Torsional levels of formaldoxime

Let φ be the C–N–O–H dihedral angle of formaldoxime (SMILES C=NO). In cm⁻¹, on 2π-periodic functions,

H = −(d/dφ)F(d/dφ) + V, F = 22.6 + 1.6 cos φ,
V = 1791 + 975 cos φ − 907 cos 2φ − 91 cos 3φ.

V was fitted to CCSD(T)/def2-TZVPP energies along a relaxed scan (rms error 9 cm⁻¹), and F to the inverse reduced moment of inertia; the rounded numbers define H. Let E₀ < E₁ < … be the levels whose states are even in φ. Bound the ground level E₀ and the spacings above it, and find what they prove about the shape of formaldoxime. All claims are about this model, not about experiment.

Bounds, including derived ones, the tabulated min U and any figure marked "at least", are rounded outwards (lower ones down, upper ones up). Percentages come from the printed numbers.

Between 0° and 180°, V peaks at 72° (2899.7). The well at 0° has V = 1768.00 and V″ = 3472.0, so its harmonic quantum is √(2·24.200·3472.0) = 409.93 and its harmonic ground level 1972.97. The well at 180° has V = 0.00 and V″ = 3784.0, so its harmonic quantum is √(2·21.000·3784.0) = 398.66 and its harmonic ground level 199.33.

For any S(φ), Barta's inequality with exp S gives E₀ ≥ min U, where U = V − (FS′)′ − FS′². A cosine series S makes U a polynomial in cos φ, whose minimum is checked by Sturm's theorem.

S = −9.35 cos φ gives U ≈ 803.13 + 728.72 cos φ + 65.91 cos 2φ − 56.03 cos 3φ, with the minimum 195.87 at 167°.

S = −10.38316 cos φ − 0.25095 cos 2φ gives a U with the minima 196.96694 at 157° and 196.96656 at 180°.

S = −10.511249 cos φ − 0.302418 cos 2φ − 0.0086886 cos 3φ gives a U with the minima 196.974952 at 149° and 196.974959 at 170°.

cosines in S | best min U found | distance to the upper bound 196.975877, relative to the zero-point energy 197 | time
1 | 195.8 | 0.60% | 80 ms
2 | 196.9665 | 0.0048% | 100 ms
3 | 196.97495 | 0.00047% | 200 ms

Excited levels need another argument. Keep cos mφ for m ≤ M. Within the omitted waves H ≥ 21m², and only the first 3 of them couple back, so a finite matrix bounds every level from below. That floor passes E₃ only from m ≈ √(1963/21) = 9.7. The upper ends are Ritz values, and the results after this table use M = 20. Rows that would repeat the one above are left out.

M | E₀ | E₃ | time
8 | [196.68, 197.22] | [1947, 1963] | 7 ms
12 | [196.97583, 196.97596] | [1962.802089, 1962.802152] | 10 ms
16 | [196.975876, 196.975877] | [1962.802128, 1962.802129] | 20 ms

In this table Barta's bound with 3 cosines is passed at M = 12. The lowest harmonic level, 199.33, is too high by at least 2.3.

With E₁ in [959.2128, 959.2129], the spacing E₁ − E₀ is 762.23 to 762.24. The same truncation works in the other sector, where the bounds are subtracted before rounding. Among sin mφ, the lowest level is 387.31 to 387.32 above E₀. E₀ is about 2702.7 below the lowest peak, at 72°.

Which levels belong to the well at 0°? A Ritz vector's residual, over the certified distance to the neighbouring levels, bounds the error in any probability (Davis–Kahan), here by 2×10⁻⁵. The weights from 0° to 72°, with its symmetric images, are:

level | energy | weight
E₀ | [196.975876, 196.975877] | ≤ 0.001
E₁ | [959.2128, 959.2129] | ≤ 0.001
E₂ | [1665.3144, 1665.3145] | ≤ 0.001
E₃ | [1962.802128, 1962.802129] | ≥ 0.999

So E₃ is the first of these levels to lie mostly in that range, and it is below the well's rim, 2899.7. That conformer of formaldoxime is 1765.8 to 1765.9 cm⁻¹ above the ground level. Against the well at 180°, the minima alone would say 1768.00, and the harmonic levels 1773.64.

Gaps and ratios use the printed bounds unless stated. Intermediate decimals and uncertified values are each rounded from full precision.